A moment hierarchy for spins 1/2 on a sawtooth ring of 9 triangles

All 18 sites have spin s = 1/2. H = Σ J Sᵢ·Sⱼ over 27 bonds:
J = 1 on the path 1–2–…–18, 1–3, 1–17, 1–18, 3–5, 5–7, 7–9, 9–11, 11–13, 13–15, 15–17
It has 262,144 states and 18 site symmetries. Enclose its ground-state energy E₀.

Bounds are rounded outwards (lower ones down, upper ones up). Gaps and percentages come from the printed bounds.

Luttinger–Tisza. As a matrix, J + diag(μ) ⪰ 0 for μ = 2 on {1,3,5,7,9,11,13,15,17} and 1 on {2,4,6,8,10,12,14,16,18}. Then H + ½Σ μSᵢ² is a sum of squares, and E₀ ≥ −½Σ μ s(s+1) = −½(9×2×0.75 + 9×1×0.75) ≥ −10.1250. With s² instead, unentangled states have ⟨H⟩ ≥ −3.3750.

Or split H into solvable pieces and their symmetry images, and add up the minima. S(A) sums the spins on the sites A:
  0.5 S(1,2,3)² ≥ 0.5×(1/2)×(3/2) = 0.375 [9 images]
Subtract the squares' s(s+1) terms, 13.5×0.75 = 10.125. So E₀ ≥ 9×0.375 − 10.125 = −6.75. Luttinger–Tisza's optimum would make 0.5 S(1,2,3)² ≈ 0.00, below its minimum.

Singlets on 1–2, 3–4, 5–6, 7–8, 9–10, 11–12, 13–14, 15–16, 17–18 give E₀ ≤ −9×0.75 = −6.75. That meets the pieces' bound, so E₀ = −6.75 exactly, which tests the numerical ladder.

Matrix-product states of spin 0 keeping 2 multiplets (0.2 s) certify E₀ ≤ −6.74999. From below, minimize ⟨H⟩ over moments that obey ⟨O†O⟩ ≥ 0 for O in a growing span of operators, and two commutator conditions that any ground state meets. Quadratics are Sᵢ·Sⱼ, Sᵢ×Sⱼ and the symmetric traceless tensors SᵢᵃSⱼᵇ. Gaps are relative to the best trial energy, −6.7500:
  the identity and the 18 spins, which is Luttinger–Tisza with the best μ (13 moments, <0.1 s): E₀ ≥ −10.1250, gap 50%
  + quadratics on the 27 bonds (76 moments, <0.1 s): E₀ ≥ −6.75001, gap <0.001%
  + quadratics on 63 pairs within distance 2 (274 moments, 0.3 s): no gain at this precision
  + quadratics on all 153 pairs (569 moments, 2 s): no gain at this precision
  + ⟨[H, Sᵢ·Sⱼ×Sₖ]⟩ = 0 (569 moments, 2 s): no gain at this precision
  + ⟨[O†, [H, O]]⟩ ≥ 0 (569 moments, 5 s): no gain at this precision
  + Sᵢ(Sⱼ·Sₖ) and Sᵢ·Sⱼ×Sₖ on connected sites (1150 moments, 6 s): no gain at this precision
Per site, the exact energy is −0.375.

The quadratics gain 3.37499 in reaching −6.75001. That bound barely changes without Sᵢ·Sⱼ, barely changes without Sᵢ×Sⱼ and barely changes without the tensors.

Uncertified mean ⟨Sᵢ·Sⱼ⟩ in the last relaxation (trial state in brackets), for 117 of the 153 pairs:
  distance 1: −0.373 (−0.375) on 18 pairs like 1–2, −0.004 (0.000) on 9 pairs like 1–3
  distance 2: 0.004 (0.000) on 18 pairs like 1–4, −0.004 (0.000) on 9 pairs like 1–5, −0.004 (0.000) on 9 pairs like 2–4
  distance 3: 0.004 (0.000) on 18 pairs like 1–6, −0.004 (0.000) on 9 pairs like 1–7
  distance 4: 0.004 (0.000) on 18 pairs like 1–8
  distance 5: 0.004 (0.000) on 9 pairs like 1–10

With ⟨H⟩ at most the trial energy, quadratics and commutators certify that in any ground state ⟨Sᵢ·Sⱼ⟩, averaged over the 9 pairs like 1–3, is in [−0.034, 0.023], which leaves its sign open. Likewise S(S+1) ≤ 0.1, so the total spin is 0.